Antiferromagnetic spin-1 bosons on the zigzag chain at filling 1

Each site of the infinite zigzag chain (short bonds join i to i + 1, and long bonds i to i + 2) holds any number of spin-1 bosons, with Cartesian components a, b, c, total number n and total spin S. A site has 2 short bonds and 2 long bonds.
H = −Σ_short K_ij − ½ Σ_long K_ij + Σ u_i, with K_ij = a_i†a_j + b_i†b_j + c_i†c_j + h.c. and u = 2n(n − 1) + (S² − 2n).
Bound e, the lowest energy per site at mean density ⟨n⟩ = 1.

Bounds and percentage ranges are rounded outwards (lower ends down, upper ends up). Gaps and other percentages come from the printed numbers.

Anderson's bound writes H as a sum of overlapping cluster Hamiltonians h, each at least its lowest level. A chemical potential handles the density: replacing u by v = u + 0.1n shifts e by 0.1. Each h conserves N = Σ n, so small N can be diagonalized (levels at or near the minimum are rounded down, to certified floors). For the tail of large N, h is bounded by a sum of one-site floors, since ±K_ij ≤ n_i + n_j, and S² ≥ 0 gives u ≥ −4n + 2n².
A short bond has h = −K₁₂ + (1/3)(v₁ + v₂). For N = 0…5 the lowest levels are 0, −0.967, −1.9334, −1.895, −1.902, −0.475. For whole n the floor is (2/3)n² − 2.3n ≥ 2n − 6.9 on each end, so h ≥ 2N − 13.8, which is at least −1.8 from N = 6 on.
A long bond has 1/2 times the h of a short bond.
So e ≥ −0.1 − 1.9334 − 0.9667 ≥ −3.001.

Trial states bound e from above. The best Gutzwiller product of one-site states that was found has probabilities P(0), P(1), … ≈ 0.270, 0.486, 0.220, 0.023, 0.001, <0.001, … with a condensate amplitude of 0.91. From its unrounded amplitudes, on-site energy 0.557 and hopping −2.47 give e ≤ −1.913. Products of clusters of 2 sites, holding 1/2 of the short bonds, give −1.952. Matrix-product states of bond dimension 2, 4 and 8 give −1.961, −2.083 and −2.108.

In the table, a cluster's bonds first have equal weights within a class, each with its share of its ends. Then each u, n and bond gets its own weight. The chemical potential is optimized for every entry. Sectors up to the listed N are certified one by one, on symmetric states, which hold the lowest level by Perron–Frobenius. Gaps from the reweighted bounds to −2.108 are relative to T = 2.54, the size of the hopping energy in the matrix-product state.
clusters | sites | N ≤ | states in the largest sector | e ≥ (equal) | e ≥ (reweighted) | gap | seconds
bonds | 2, 2 | 11 | 2184 | −3.001 | −3.001 | 35% | 0.6
pairs of adjacent bonds of one class | 3, 3 | 10 | 22194 | −2.471 | −2.470 | 14% | 4
triangles | 3 | 10 | 22194 | −2.435 | −2.435 | 13% | 2

For the triangles, leaving the weights of n or of u unoptimized gives −2.435 or −2.435. With all weights free, also making equivalent sites agree on every P(n) up to n = 4 adds nothing visible. At the reweighted optimum (−2.435) the 3-site cluster has N = 2 and 4 with weights 0.50 and 0.50, and P(n) ≈ 0.290, 0.443, 0.245, 0.021, 0.001, <0.001, … on a site of degree 2, against 0.266, 0.488, 0.226, 0.019, 0.001, <0.001, … in the matrix-product state. Thus −2.435 ≤ e ≤ −2.108, and the Gutzwiller bound is too high by 7.6% to 21% of T.

With the hopping scaled by s, using reweighted bonds:
s | e ≥ | Gutzwiller e ≤
1/4 | −0.751 | −0.350
1/2 | −1.501 | −0.791
3/4 | −2.251 | −1.319
5/4 | −3.751 | −2.548
3/2 | −4.501 | −3.211
2 | −6.001 | −4.588
As e is concave in s, the true hopping energy at s = 1 is at least (−6.001 + 2.108)/1 = −3.893 and at most (−2.108 + 0.751)/0.75 < −1.809.